# Anderson's bound from overlapping clusters, with boundary terms: one C–N π bond and two lone pairs of the singlet [CH]NO

The singlet CH₃NO (SMILES [CH]NO). Bond lengths in Å: C–N 1.27. We keep 6 electrons in 4 atom-centred combinations of RHF/cc-pVDZ orbitals, and freeze the other 18. They are 1 = p(O), 2 = p(C), 3 = p(N), 4 = sp(C). Only the Coulomb integrals (pp|qq) and the larger exchange integrals (pq|pq) are kept, and the mean field of the others is included in h. Off-diagonal elements of h that are smaller than 30 millihartree are dropped.

H = Σ h_pq E_pq + ½ Σ (pq|rs) (E_pq E_rs − δ_qr E_ps), where E_pq = a†_p↑ a_q↑ + a†_p↓ a_q↓. It is defined by these rounded integrals, in units of 5 millihartree, with h_pq = h_qp and (pq|rs) = (qp|rs) = (rs|pq). Any others are zero.
h11 = −474, h22 = −413, h33 = −476, h44 = −440, h13 = −21, h23 = −32
(11|11) = 157, (11|22) = 43, (11|33) = 67, (11|44) = 45, (22|22) = 124, (22|33) = 72, (22|44) = 107, (33|33) = 146, (33|44) = 63, (44|44) = 122
(24|24) = 13

Proved bounds are rounded outwards, and the gaps between them come from the printed numbers. Means, estimates and other approximate numbers below are rounded one at a time, so a list of them can miss its exact total in the last digit, and one that shows as zero may just be small. The bounds and gains that are used to compare choices come from unrounded coefficients, so a proof with rounded ones can differ from them. Choices that are combined are tuned again together, so their gains do not simply add.

The aim is to bound the lowest energy E of 6 electrons from below. If H is a sum of terms H_c on small clusters, and each has the lowest level e_c, then every H_c − e_c is a sum of squares, and E ≥ Σ e_c. Let z1 = E_11 − 1 be the excess of electrons in orbital 1, S1 its spin, T12 = E_12 + E_21 a hop and P12 = (E_12² + E_21²)/2 a pair hop, and so on.

## A trial state

For an upper bound use a Gutzwiller state ψ. Start from the determinant with these molecular orbitals, given as unnormalized combinations of orbitals 1 to 4:
two electrons in each of (10, −1, 0, 0), (0, 7, 10, 0) and (0, 0, 0, 1)
Expand it in occupations of the original orbitals, and multiply each term by g_p for every doubly occupied p, with g = (0.8, 0.5, 1, 0.9).
Summing exactly over its determinants gives ⟨z⟩ ≈ (0.98, −0.45, 0.47, 1.00) and E ≤ −1699.62.

## Making H short-ranged

Choose a few clusters so that every hop and exchange integral lies in one, preferring those whose couplings are strong and share an orbital: A = {1, 2, 3} and B = {2, 3, 4}. We allow at most four clusters of three orbitals, and stop sooner if an extra one would add little in that respect.
In terms of the z, H has the constant −1412.5, the linear terms −240.5 z1 − 135.5 z2 − 201 z3 − 170.5 z4, and the repulsion ½ Σ J_pq z_p z_q, with J_pq = (pp|qq) − ½ (pq|pq) for p ≠ q and J_pp = (pp|pp). An exchange integral also contributes (pq|pq)(P_pq − 2 S_p·S_q). The repulsion reaches beyond the clusters, so split it into a part that fits inside them and a long-ranged part W(z) that is a sum of squares when the charges add up to zero. The more is kept inside, the less is lost with W. Tuned numerically for clusters that share each term equally, and rounded, the part inside is
22.4 z1² + 8.6 z2² + 36.8 z3² − 14.5 z4² − 23.7 z1 z2 − 12.3 z1 z3 − 8.9 z2 z3 − 20.7 z2 z4 − 16 z3 z4
Exact elimination shows that the rest, W, is nonnegative for charges that add up to zero. So W(z − m) ≥ 0 for m = (1, −0.5, 0.5, 1), which is near ⟨z⟩ and has the same sum as z. Dropping that square leaves W(z) − W(z − m), which has at most a constant and terms that are linear in z. Since Σ z = 2, we can also take a tuned chemical potential μ = 6.7 from every linear term and put it in the constant, which matters because the number of electrons in a cluster is not fixed. Then
H ≥ −1563.075 − 83.7 z1 + 32.75 z2 − 53.65 z3 − 2.3 z4 + 22.4 z1² + 8.6 z2² + 36.8 z3² − 14.5 z4² − 23.7 z1 z2 − 12.3 z1 z3 − 8.9 z2 z3 − 20.7 z2 z4 − 16 z3 z4 − 21 T13 − 32 T23 − 26 S2·S4 + 13 P24

## Equal shares

Divide each term about equally among the clusters that contain it:
HA = −83.7 z1 + 16.4 z2 − 26.8 z3 + 22.4 z1² + 4.3 z2² + 18.4 z3² − 23.7 z1 z2 − 12.3 z1 z3 − 21 T13 − 4.5 z2 z3 − 16 T23
HB = 16.35 z2 − 26.85 z3 − 2.3 z4 + 4.3 z2² + 18.4 z3² − 14.5 z4² − 4.4 z2 z3 − 16 T23 − 20.7 z2 z4 − 26 S2·S4 + 13 P24 − 16 z3 z4

| cluster | lowest level, rounded down, with its three best numbers of electrons |
| --- | --- |
| A | −92.68 with 4 (singlet); −92.68 with 5 (doublet); −89.5 with 6 (singlet) |
| B | −48.96 with 2 (singlet); −49.16 with 4 (singlet); −49.18 with 5 (doublet) |

So E ≥ −1563.075 − 92.68 − 49.18 = −1704.935.

## Where the clusters disagree

The bound can be low because we dropped a square, or because the separate ground states of the clusters fail to fit together into one state of all the electrons. To fit, they must at least agree about the orbitals that they share. We compare seven types of operator on those orbitals: charges, squared charges, products of charges, hops, spin couplings, pair hops and hops times charges, by which we mean (z_p + z_q) T_pq. Here are the means in those ground states, for up to three operators of each type, on which they differ most.

| operator | in each cluster | in ψ |
| --- | --- | --- |
| z2 | 0.32 in A, 0.20 in B | −0.45 |
| z3 | 0.70 in A, 0.80 in B | 0.47 |
| z2² | 0.32 in A, 0.20 in B | 0.51 |
| z3² | 0.70 in A, 0.80 in B | 0.53 |
| T23 | 0.91 in A, 0.80 in B | 1.69 |
| (z2 + z3) T23 | 0.91 in A, 0.80 in B | 0.01 |

Adding x times an operator to one cluster and taking it from another leaves the sum unchanged. To first order it raises the bound by x times the difference of the means, so it should be added where its mean is larger. But that holds only until another level of a cluster becomes its lowest, which can be almost at once, as tuning μ tends to leave two levels nearly tied. So the means are only a guide. Even operators that aren't in H can be moved.

Here is the bound when some types of operator may be moved in the best way, with μ and the split of the repulsion tuned again each time (computed, not proved). With exactly equal shares it is about −1704.88, and all the types together would give about −1700.32. To find which of them matter, add them one at a time, best first. Stop at four, or once all the rest would gain less than 1 millihartree or 8% of the remaining gap to the upper bound. Besides rounding, two things can make a proof fall short of these bounds: its tuning favours small coefficients, and leaves W a safety margin.

Alone: charges, −1700.33; squared charges, −1702.98; products of charges, −1703.22; hops, −1704.39; spin couplings, −1703.23; pair hops, −1704.83; hops times charges, −1704.79. Take the charges.

## A second bound

Tuned again for that choice, and rounded, the part inside is
77.2 z1² + 11.8 z2² + 7.3 z3² + 17.3 z4² − 8.5 z1 z2 − 43.9 z2 z3 + 6.6 z2 z4 − 46.4 z3 z4
Exact elimination shows that the new W is also nonnegative for charges that add up to zero. With the same m, and μ = −5.9,
H ≥ −1529.8 − 179.25 z1 + 23.55 z2 − 10.95 z3 − 24.45 z4 + 77.2 z1² + 11.8 z2² + 7.3 z3² + 17.3 z4² − 8.5 z1 z2 − 43.9 z2 z3 + 6.6 z2 z4 − 46.4 z3 z4 − 21 T13 − 32 T23 − 26 S2·S4 + 13 P24

Letting the charges move, and rounding, gives
HA = −179.25 z1 + 19.7 z2 − 30.6 z3 + 77.2 z1² + 5.9 z2² + 3.6 z3² − 8.5 z1 z2 − 21 T13 − 21.9 z2 z3 − 16 T23
HB = 3.85 z2 + 19.65 z3 − 24.45 z4 + 5.9 z2² + 3.7 z3² + 17.3 z4² − 22 z2 z3 − 16 T23 + 6.6 z2 z4 − 26 S2·S4 + 13 P24 − 46.4 z3 z4

| cluster | lowest level, rounded down, with its three best numbers of electrons |
| --- | --- |
| A | −134.66 with 4 (singlet); −134.65 with 5 (doublet); −133.85 with 6 (singlet) |
| B | −35.9 with 1 (doublet); −35.88 with 4 (singlet); −35.88 with 5 (doublet) |

So E ≥ −1529.8 − 134.66 − 35.9 = −1700.36.

The lower bound is at most 0.74 below the upper bound. Evaluating each nonnegative part in ψ shows where that slack lies.

| part | slack |
| --- | --- |
| the dropped square W(z − m) | 0.00 |
| cluster A, above its lowest level | 0.05 |
| cluster B, above its lowest level | 0.68 |
| rounding of the total and of the rows above | 0.01 |

## Result

So −1700.36 ≤ E ≤ −1699.62 is proved for this Hamiltonian. The window is 0.74 wide (about 3.7 millihartree). Diagonalizing in floating point gives E ≈ −1700.32, which isn't part of the proof.

# The same method for 4 electrons in 5 orbitals of lithium acetylide with its Li–C2–C3 angle at 105°

Lithium acetylide (C₂HLi, SMILES [Li]C#C, with its heavy atoms numbered from the left), with its Li–C2–C3 angle set to 105°. Bond lengths in Å: C2–C3 1.21; C3–H 1.06. We keep 4 electrons in 5 atom-centred combinations of RHF/6-31G orbitals, and freeze the other 12. They are 1 = sp(C3→H), 2 = s(H), 3 = p(C2), 4 = p(C3), 5 = p(Li). Only the Coulomb integrals (pp|qq) and the larger exchange integrals (pq|pq) are kept, and the mean field of the others is included in h. Off-diagonal elements of h that are smaller than 30 millihartree are dropped.

H = Σ h_pq E_pq + ½ Σ (pq|rs) (E_pq E_rs − δ_qr E_ps), where E_pq = a†_p↑ a_q↑ + a†_p↓ a_q↓. It is defined by these rounded integrals, in units of 5 millihartree, with h_pq = h_qp and (pq|rs) = (qp|rs) = (rs|pq). Any others are zero.
h11 = −384, h22 = −285, h33 = −231, h44 = −332, h55 = −126, h12 = −90, h15 = −6, h25 = −6, h34 = −38, h45 = −9
(11|11) = 168, (11|22) = 103, (11|33) = 62, (11|44) = 125, (11|55) = 36, (22|22) = 168, (22|33) = 42, (22|44) = 77, (22|55) = 31, (33|33) = 125, (33|44) = 69, (33|55) = 39, (44|44) = 123, (44|55) = 37, (55|55) = 44
(14|14) = 17

The aim is to bound the lowest energy E of 4 electrons from below.

## A trial state

For an upper bound use a Gutzwiller state ψ. Start from the determinant with these molecular orbitals, given as unnormalized combinations of orbitals 1 to 5:
two electrons in each of (20, 17, 0, 0, 2) and (0, 0, 20, 20, 3)
Expand it in occupations of the original orbitals, and multiply each term by g_p for every doubly occupied p, with g = (0.85, 0.85, 0.6, 0.8, 0.8).
Summing exactly over its determinants gives ⟨z⟩ ≈ (0.13, −0.14, −0.11, 0.08, −0.96) and E ≤ −971.97.

## Making H short-ranged

Choose a few clusters so that every hop and exchange integral lies in one, preferring those whose couplings are strong and share an orbital: A = {1, 2, 4}, B = {1, 2, 5}, C = {1, 3, 4} and D = {3, 4, 5}. We allow at most four clusters of three orbitals, and stop sooner if an extra one would add little in that respect.
In terms of the z, H has the constant −745.5, the linear terms 17.5 z1 + 52 z2 + 43.5 z3 + 29 z4 + 39 z5, and the repulsion ½ Σ J_pq z_p z_q, with J_pq = (pp|qq) − ½ (pq|pq) for p ≠ q and J_pp = (pp|pp). An exchange integral also contributes (pq|pq)(P_pq − 2 S_p·S_q). The repulsion reaches beyond the clusters, so split it into a part that fits inside them and a long-ranged part W(z) that is a sum of squares when the charges add up to zero. Tuned numerically for clusters that share each term equally, and rounded, the part inside is
5.7 z1² + 24.9 z2² + 24.1 z3² + 7.6 z4² + 15.5 z5² − 34.3 z1 z2 + 1.8 z1 z3 + 27.7 z1 z4 − 12.8 z1 z5 + 6.5 z2 z4 + 0.6 z2 z5 − 22.3 z3 z4 − 3.5 z3 z5 − 22.9 z4 z5
Exact elimination shows that the rest, W, is nonnegative for charges that add up to zero. So W(z − m) ≥ 0 for m = (0.1, −0.1, −0.1, 0.1, −1), which is near ⟨z⟩ and has the same sum as z. Dropping that square leaves W(z) − W(z − m), which has at most a constant and terms that are linear in z. Since Σ z = −1, we can also take a tuned chemical potential μ = −15.6 from every linear term and put it in the constant, which matters because the number of electrons in a cluster is not fixed. Then
H ≥ −732.832 − 10.91 z1 + 41.96 z2 + 19.87 z3 − 11.82 z4 + 45.18 z5 + 5.7 z1² + 24.9 z2² + 24.1 z3² + 7.6 z4² + 15.5 z5² − 34.3 z1 z2 + 1.8 z1 z3 + 27.7 z1 z4 − 12.8 z1 z5 + 6.5 z2 z4 + 0.6 z2 z5 − 22.3 z3 z4 − 3.5 z3 z5 − 22.9 z4 z5 − 90 T12 − 34 S1·S4 + 17 P14 − 6 T15 − 6 T25 − 38 T34 − 9 T45

## Equal shares

Divide each term about equally among the clusters that contain it:
HA = −3.6 z1 + 21 z2 − 3.9 z4 + 1.9 z1² + 12.4 z2² + 2.5 z4² − 17.1 z1 z2 − 45 T12 + 13.8 z1 z4 − 17 S1·S4 + 8.5 P14 + 6.5 z2 z4
HB = −3.6 z1 + 20.96 z2 + 22.6 z5 + 1.9 z1² + 12.5 z2² + 7.8 z5² − 17.2 z1 z2 − 45 T12 − 12.8 z1 z5 − 6 T15 + 0.6 z2 z5 − 6 T25
HC = −3.71 z1 + 9.9 z3 − 3.9 z4 + 1.9 z1² + 12.1 z3² + 2.5 z4² + 1.8 z1 z3 + 13.9 z1 z4 − 17 S1·S4 + 8.5 P14 − 11.2 z3 z4 − 19 T34
HD = 9.97 z3 − 4.02 z4 + 22.58 z5 + 12 z3² + 2.6 z4² + 7.7 z5² − 11.1 z3 z4 − 19 T34 − 3.5 z3 z5 − 22.9 z4 z5 − 9 T45

| cluster | lowest level, rounded down, with its three best numbers of electrons |
| --- | --- |
| A | −73.97 with 2 (singlet); −78.35 with 3 (doublet); −78.35 with 4 (singlet) |
| B | −68.86 with 1 (doublet); −93.98 with 2 (singlet); −78.98 with 3 (doublet) |
| C | −29.38 with 2 (singlet); −29.36 with 3 (doublet); −29.48 with 4 (singlet) |
| D | −43.73 with 0 (singlet); −44.78 with 1 (doublet); −44.87 with 2 (singlet) |

So E ≥ −732.832 − 78.35 − 93.98 − 29.48 − 44.87 = −979.512.

## Where the clusters disagree

The bound can be low because we dropped a square, or because the separate ground states of the clusters fail to fit together into one state of all the electrons. Here are the means in those ground states, for up to three operators of each type, on which they differ most.

| operator | in each cluster | in ψ |
| --- | --- | --- |
| z1 | 0.13 in A, 0.05 in B, 0.97 in C | 0.13 |
| z4 | 1.00 in A, 0.02 in C, −0.07 in D | 0.08 |
| z1² | 0.43 in A, 0.42 in B, 1.00 in C | 0.43 |
| z4² | 1.00 in A, 0.36 in C, 0.36 in D | 0.34 |
| z1 z2 | −0.43 in A, −0.39 in B | −0.43 |
| T12 | 1.95 in A, 1.90 in B | 1.94 |
| (z1 + z2) T12 | 0.00 in A, −0.06 in B | −0.01 |
| z1 z4 | 0.13 in A, −0.01 in C | 0.01 |
| P14 | −0.03 in A, −0.10 in C | 0.00 |
| T34 | 1.88 in C, 1.83 in D | 1.84 |
| S3·S4 | −0.48 in C, −0.45 in D | −0.49 |
| P34 | 0.34 in C, 0.32 in D | 0.31 |
| (z3 + z4) T34 | 0.00 in C, −0.08 in D | −0.03 |

Here is the bound when some types of operator may be moved in the best way, with μ and the split of the repulsion tuned again each time (computed, not proved). With exactly equal shares it is about −979.34, and all the types together would give about −973.24.

Alone: charges, −974.45; squared charges, −976.32; products of charges, −978.45; hops, −979.15; spin couplings, −979.23; pair hops, −978.63; hops times charges, −978.07. Take the charges.

Adding next: squared charges, −973.87; products of charges, −974.41; hops, −974.40; spin couplings, −974.27; pair hops, −974.44; hops times charges, −974.27. Take the squared charges.

Adding next: products of charges, −973.83; hops, −973.74; spin couplings, −973.72; pair hops, −973.83; hops times charges, −973.67. Take the hops times charges.

Adding next: products of charges, −973.63; hops, −973.56; spin couplings, −973.50; pair hops, −973.60. Take the spin couplings.

## A second bound

Tuned again for that choice, and rounded, the part inside is
29.6 z1² + 54.2 z2² + 50.2 z3² + 4.7 z4² + 14.6 z5² + 18.9 z1 z2 − 4.6 z1 z3 + 5.4 z1 z4 − 25.7 z1 z5 − 9.5 z2 z4 − 6.1 z2 z5 + 19.4 z3 z5 − 27.1 z4 z5
Exact elimination shows that the new W is also nonnegative for charges that add up to zero. With the same m, and μ = −5.8,
H ≥ −740.192 − 31.48 z1 + 27.6 z2 + 36.6 z3 − 22.38 z4 + 36.91 z5 + 29.6 z1² + 54.2 z2² + 50.2 z3² + 4.7 z4² + 14.6 z5² + 18.9 z1 z2 − 4.6 z1 z3 + 5.4 z1 z4 − 25.7 z1 z5 − 9.5 z2 z4 − 6.1 z2 z5 + 19.4 z3 z5 − 27.1 z4 z5 − 90 T12 − 34 S1·S4 + 17 P14 − 6 T15 − 6 T25 − 38 T34 − 9 T45

Letting the charges, squared charges, hops times charges and spin couplings move, and rounding, gives
HA = −6.3 z1 + 13.8 z2 − 1.9 z4 + 19.4 z1² + 22 z2² + 9.4 z1 z2 − 45 T12 + 0.1 S1·S2 + 46(z1 + z2) T12 + 2.7 z1 z4 − 23.8 S1·S4 + 8.5 P14 − 9.5 z2 z4
HB = −24.4 z1 + 13.8 z2 + 10.9 z5 + 9.9 z1² + 32.2 z2² + 7.4 z5² + 9.5 z1 z2 − 45 T12 − 0.1 S1·S2 − 46(z1 + z2) T12 − 25.7 z1 z5 − 6 T15 − 6.1 z2 z5 − 6 T25
HC = −0.78 z1 + 10.5 z3 + 3.4 z4 + 0.3 z1² + 18.6 z3² + 5.7 z4² − 4.6 z1 z3 + 2.7 z1 z4 − 10.2 S1·S4 + 8.5 P14 − 19 T34 + 4.1 S3·S4 + 15.3(z3 + z4) T34
HD = 26.1 z3 − 23.88 z4 + 26.01 z5 + 31.6 z3² − z4² + 7.2 z5² − 19 T34 − 4.1 S3·S4 − 15.3(z3 + z4) T34 + 19.4 z3 z5 − 27.1 z4 z5 − 9 T45

| cluster | lowest level, rounded down, with its three best numbers of electrons |
| --- | --- |
| A | −77.78 with 2 (triplet); −77.68 with 3 (doublet); −77.69 with 4 (singlet) |
| B | −81.28 with 2 (singlet); −81.29 with 4 (singlet); −81.3 with 5 (doublet) |
| C | −30.46 with 2 (singlet); −30.44 with 3 (doublet); −30.43 with 4 (singlet) |
| D | −44.03 with 2 (singlet); −44.01 with 3 (doublet); −43.98 with 4 (singlet) |

So E ≥ −740.192 − 77.78 − 81.3 − 30.46 − 44.03 = −973.762.

The lower bound is at most 1.80 below the upper bound.

| part | slack |
| --- | --- |
| the dropped square W(z − m) | 0.08 |
| cluster A, above its lowest level | 0.83 |
| cluster B, above its lowest level | 0.09 |
| cluster C, above its lowest level | 0.53 |
| cluster D, above its lowest level | 0.26 |
| rounding of the total and of the rows above | 0.01 |

## Result

So, rounding outwards, −973.77 ≤ E ≤ −971.97 is proved for this Hamiltonian. The window is 1.80 wide (about 9.0 millihartree). Diagonalizing in floating point gives E ≈ −972.75, which isn't part of the proof.

# The same method for 5 electrons in 5 orbitals of the radical C=C[SiH2] with its Si–H8 bond stretched to 2.80 Å

The radical C₂H₅Si (SMILES C=C[SiH2], with its heavy atoms numbered from the left), with its Si–H8 bond stretched from 1.45 to 2.80 Å. Bond lengths in Å: C1–C2 1.35; C2–Si 1.82. We keep 5 electrons in 5 atom-centred combinations of ROHF/cc-pVDZ orbitals of the doublet, and freeze the other 26. They are 1 = sp(C2→Si), 2 = sp(Si→C2), 3 = p(C1), 4 = p(C2), 5 = p(Si). Only the Coulomb integrals (pp|qq) and the larger exchange integrals (pq|pq) are kept, and the mean field of the others is included in h. Off-diagonal elements of h that are smaller than 30 millihartree are dropped.

H = Σ h_pq E_pq + ½ Σ (pq|rs) (E_pq E_rs − δ_qr E_ps), where E_pq = a†_p↑ a_q↑ + a†_p↓ a_q↓. It is defined by these rounded integrals, in units of 10 millihartree, with h_pq = h_qp and (pq|rs) = (qp|rs) = (rs|pq). Any others are zero.
h11 = −215, h22 = −157, h33 = −140, h44 = −189, h55 = −131, h12 = −34, h34 = −15, h45 = −9
(11|11) = 75, (11|22) = 40, (11|33) = 30, (11|44) = 58, (11|55) = 28, (22|22) = 47, (22|33) = 21, (22|44) = 32, (22|55) = 36, (33|33) = 59, (33|44) = 33, (33|55) = 17, (44|44) = 61, (44|55) = 24, (55|55) = 37
(14|14) = 6, (25|25) = 4

The aim is to bound the lowest energy E of 5 electrons from below.

## A trial state

For an upper bound use a Gutzwiller state ψ. Start from the determinant with these molecular orbitals, given as unnormalized combinations of orbitals 1 to 5:
two electrons in each of (5, 4, 0, 0, 0) and (0, 0, 20, 17, 13)
one up electron in (0, 0, −6, −1, 10)
Expand it in occupations of the original orbitals, and multiply each term by g_p for every doubly occupied p, with g = (0.85, 0.85, 0.45, 0.9, 0.4).
Summing exactly over its determinants gives ⟨z⟩ ≈ (0.19, −0.19, −0.03, 0.02, 0.02) and E ≤ −600.37.

## Making H short-ranged

Choose a few clusters so that every hop and exchange integral lies in one, preferring those whose couplings are strong and share an orbital: A = {1, 2, 4}, B = {1, 2, 5}, C = {1, 3, 4} and D = {3, 4, 5}. We allow at most four clusters of three orbitals, and stop sooner if an extra one would add little in that respect.
In terms of the z, H has the constant −518, the linear terms −24.5 z1 − 6.5 z2 − 9.5 z3 − 14.5 z4 − 9.5 z5, and the repulsion ½ Σ J_pq z_p z_q, with J_pq = (pp|qq) − ½ (pq|pq) for p ≠ q and J_pp = (pp|pp). An exchange integral also contributes (pq|pq)(P_pq − 2 S_p·S_q). The repulsion reaches beyond the clusters, so split it into a part that fits inside them and a long-ranged part W(z) that is a sum of squares when the charges add up to zero. Tuned numerically for clusters that share each term equally, and rounded, the part inside is
13.3 z1² + 7.5 z2² + 15.8 z3² + 2.5 z4² + 7.2 z5² − 0.1 z1 z2 + 1.4 z1 z3 + 14 z1 z4 + 2.9 z1 z5 − 1.5 z2 z4 + 16.5 z2 z5 − 8.6 z3 z4 − 7.9 z3 z5 − 15.2 z4 z5
Exact elimination shows that the rest, W, is nonnegative for charges that add up to zero. So W(z − m) ≥ 0 for m = (0.2, −0.2, 0, 0, 0), which is near ⟨z⟩ and has the same sum as z. Dropping that square leaves W(z) − W(z − m), which has at most a constant and terms that are linear in z. Since Σ z = 0, we can also take a tuned chemical potential μ = −9.2 from every linear term and put it in the constant, which matters because the number of electrons in a cluster is not fixed. Then
H ≥ −518.004 − 13.64 z1 + 4.32 z2 + 1.22 z3 − 3.8 z4 + 1.22 z5 + 13.3 z1² + 7.5 z2² + 15.8 z3² + 2.5 z4² + 7.2 z5² − 0.1 z1 z2 + 1.4 z1 z3 + 14 z1 z4 + 2.9 z1 z5 − 1.5 z2 z4 + 16.5 z2 z5 − 8.6 z3 z4 − 7.9 z3 z5 − 15.2 z4 z5 − 34 T12 − 12 S1·S4 + 6 P14 − 8 S2·S5 + 4 P25 − 15 T34 − 9 T45

## Equal shares

Divide each term about equally among the clusters that contain it:
HA = −4.5 z1 + 2.2 z2 − 1.3 z4 + 4.4 z1² + 3.8 z2² + 0.8 z4² − 0.1 z1 z2 − 17 T12 + 7 z1 z4 − 6 S1·S4 + 3 P14 − 1.5 z2 z4
HB = −4.5 z1 + 2.12 z2 + 0.6 z5 + 4.4 z1² + 3.7 z2² + 3.6 z5² − 17 T12 + 2.9 z1 z5 + 16.5 z2 z5 − 8 S2·S5 + 4 P25
HC = −4.64 z1 + 0.6 z3 − 1.3 z4 + 4.5 z1² + 7.9 z3² + 0.8 z4² + 1.4 z1 z3 + 7 z1 z4 − 6 S1·S4 + 3 P14 − 4.3 z3 z4 − 7.5 T34
HD = 0.62 z3 − 1.2 z4 + 0.62 z5 + 7.9 z3² + 0.9 z4² + 3.6 z5² − 4.3 z3 z4 − 7.5 T34 − 7.9 z3 z5 − 15.2 z4 z5 − 9 T45

| cluster | lowest level, rounded down, with its three best numbers of electrons |
| --- | --- |
| A | −30.71 with 2 (singlet); −30.73 with 3 (doublet); −30.71 with 4 (singlet) |
| B | −27.97 with 2 (singlet); −30.89 with 3 (doublet); −30.93 with 4 (singlet) |
| C | −4.53 with 2 (singlet); −10.26 with 3 (doublet); −10.3 with 4 (singlet) |
| D | −15.04 with 0 (singlet); −15 with 3 (doublet); −14.96 with 6 (singlet) |

So E ≥ −518.004 − 30.73 − 30.93 − 10.3 − 15.04 = −605.004.

## Where the clusters disagree

The bound can be low because we dropped a square, or because the separate ground states of the clusters fail to fit together into one state of all the electrons. Here are the means in those ground states, for up to three operators of each type, on which they differ most.

| operator | in each cluster | in ψ |
| --- | --- | --- |
| z3 | 0.12 in C, −1.00 in D | −0.03 |
| z4 | 0.00 in A, −0.10 in C, −1.00 in D | 0.02 |
| z5 | 0.96 in B, −1.00 in D | 0.02 |
| z1² | 0.45 in A, 0.58 in B, 1.00 in C | 0.44 |
| z3² | 0.33 in C, 1.00 in D | 0.28 |
| z4² | 0.00 in A, 0.33 in C, 1.00 in D | 0.32 |
| z1 z2 | −0.45 in A, −0.54 in B | −0.44 |
| T12 | 1.96 in A, 1.75 in B | 1.94 |
| S1·S2 | −0.41 in A, −0.32 in B | −0.42 |
| P12 | 0.43 in A, 0.35 in B | 0.40 |
| z1 z4 | 0.00 in A, −0.12 in C | 0.00 |
| S1·S4 | 0.03 in A, 0.00 in C | 0.00 |
| P14 | 0.00 in A, −0.09 in C | 0.00 |
| z3 z4 | −0.31 in C, 1.00 in D | −0.25 |
| T34 | 1.82 in C, 0.00 in D | 1.67 |
| S3·S4 | −0.50 in C, 0.00 in D | −0.46 |
| P34 | 0.30 in C, 0.00 in D | 0.25 |

Here is the bound when some types of operator may be moved in the best way, with μ and the split of the repulsion tuned again each time (computed, not proved). With exactly equal shares it is about −604.80, and all the types together would give about −601.60.

Alone: charges, −603.52; squared charges, −604.22; products of charges, −604.44; hops, −604.14; spin couplings, −603.98; pair hops, −604.52; hops times charges, −604.80. Take the charges.

Adding next: squared charges, −602.74; products of charges, −603.18; hops, −602.87; spin couplings, −602.64; pair hops, −603.23; hops times charges, −603.51. Take the spin couplings.

Adding next: squared charges, −601.86; products of charges, −602.00; hops, −602.05; pair hops, −601.83; hops times charges, −602.64. Take the pair hops.

Adding next: squared charges, −601.67; products of charges, −601.76; hops, −601.83; hops times charges, −601.83. Take the squared charges.

## A second bound

Tuned again for that choice, and rounded, the part inside is
11.9 z1² + 9 z2² + 19 z3² − 1.3 z4² + 7.7 z5² − 2.1 z1 z3 + 1.5 z1 z4 − 4.6 z1 z5 − 10.4 z2 z4 + 12.5 z2 z5 − 9.2 z3 z4 − 4.2 z3 z5 − 18.5 z4 z5
Exact elimination shows that the new W is also nonnegative for charges that add up to zero. With the same m, and μ = −10,
H ≥ −518.004 − 12.26 z1 + 5.7 z2 + 2.72 z3 − 2.28 z4 + 2.72 z5 + 11.9 z1² + 9 z2² + 19 z3² − 1.3 z4² + 7.7 z5² − 2.1 z1 z3 + 1.5 z1 z4 − 4.6 z1 z5 − 10.4 z2 z4 + 12.5 z2 z5 − 9.2 z3 z4 − 4.2 z3 z5 − 18.5 z4 z5 − 34 T12 − 12 S1·S4 + 6 P14 − 8 S2·S5 + 4 P25 − 15 T34 − 9 T45

Letting the charges, spin couplings, pair hops and squared charges move, and rounding, gives
HA = −6.9 z1 + 2.8 z2 − 2.2 z4 + 7.1 z1² + 4.5 z2² + z4² − 17 T12 + 0.5 S1·S2 − 1.4 P12 + 0.8 z1 z4 − 12 S1·S4 + 5.9 P14 − 10.4 z2 z4
HB = −5.2 z1 + 2.9 z2 + 3.1 z5 + 4.7 z1² + 4.5 z2² + 3.2 z5² − 17 T12 − 0.5 S1·S2 + 1.4 P12 − 4.6 z1 z5 + 12.5 z2 z5 − 8 S2·S5 + 4 P25
HC = −0.16 z1 + z3 − 0.4 z4 + 0.1 z1² + 10.1 z3² + 2 z4² − 2.1 z1 z3 + 0.7 z1 z4 + 0.1 P14 − 4.6 z3 z4 − 7.5 T34 − 9.9 S3·S4 + 3.7 P34
HD = 1.72 z3 + 0.32 z4 − 0.38 z5 + 8.9 z3² − 4.3 z4² + 4.5 z5² − 4.6 z3 z4 − 7.5 T34 + 9.9 S3·S4 − 3.7 P34 − 4.2 z3 z5 − 18.5 z4 z5 − 9 T45

| cluster | lowest level, rounded down, with its three best numbers of electrons |
| --- | --- |
| A | −30.87 with 2 (singlet); −30.84 with 3 (doublet); −30.88 with 4 (singlet) |
| B | −29.87 with 2 (singlet); −29.85 with 3 (doublet); −29.87 with 4 (singlet) |
| C | −2.54 with 3 (doublet); −2.54 with 4 (triplet); −2.63 with 5 (doublet) |
| D | −20.58 with 1 (doublet); −20.61 with 3 (doublet); −20.44 with 4 (singlet) |

So E ≥ −518.004 − 30.88 − 29.87 − 2.63 − 20.61 = −601.994.

The lower bound is at most 1.63 below the upper bound.

| part | slack |
| --- | --- |
| the dropped square W(z − m) | 0.08 |
| cluster A, above its lowest level | 0.77 |
| cluster B, above its lowest level | 0.51 |
| cluster C, above its lowest level | 0.21 |
| cluster D, above its lowest level | 0.06 |

## Result

So, rounding outwards, −602.00 ≤ E ≤ −600.37 is proved for this Hamiltonian. The window is 1.63 wide (about 16 millihartree). Diagonalizing in floating point gives E ≈ −601.06, which isn't part of the proof.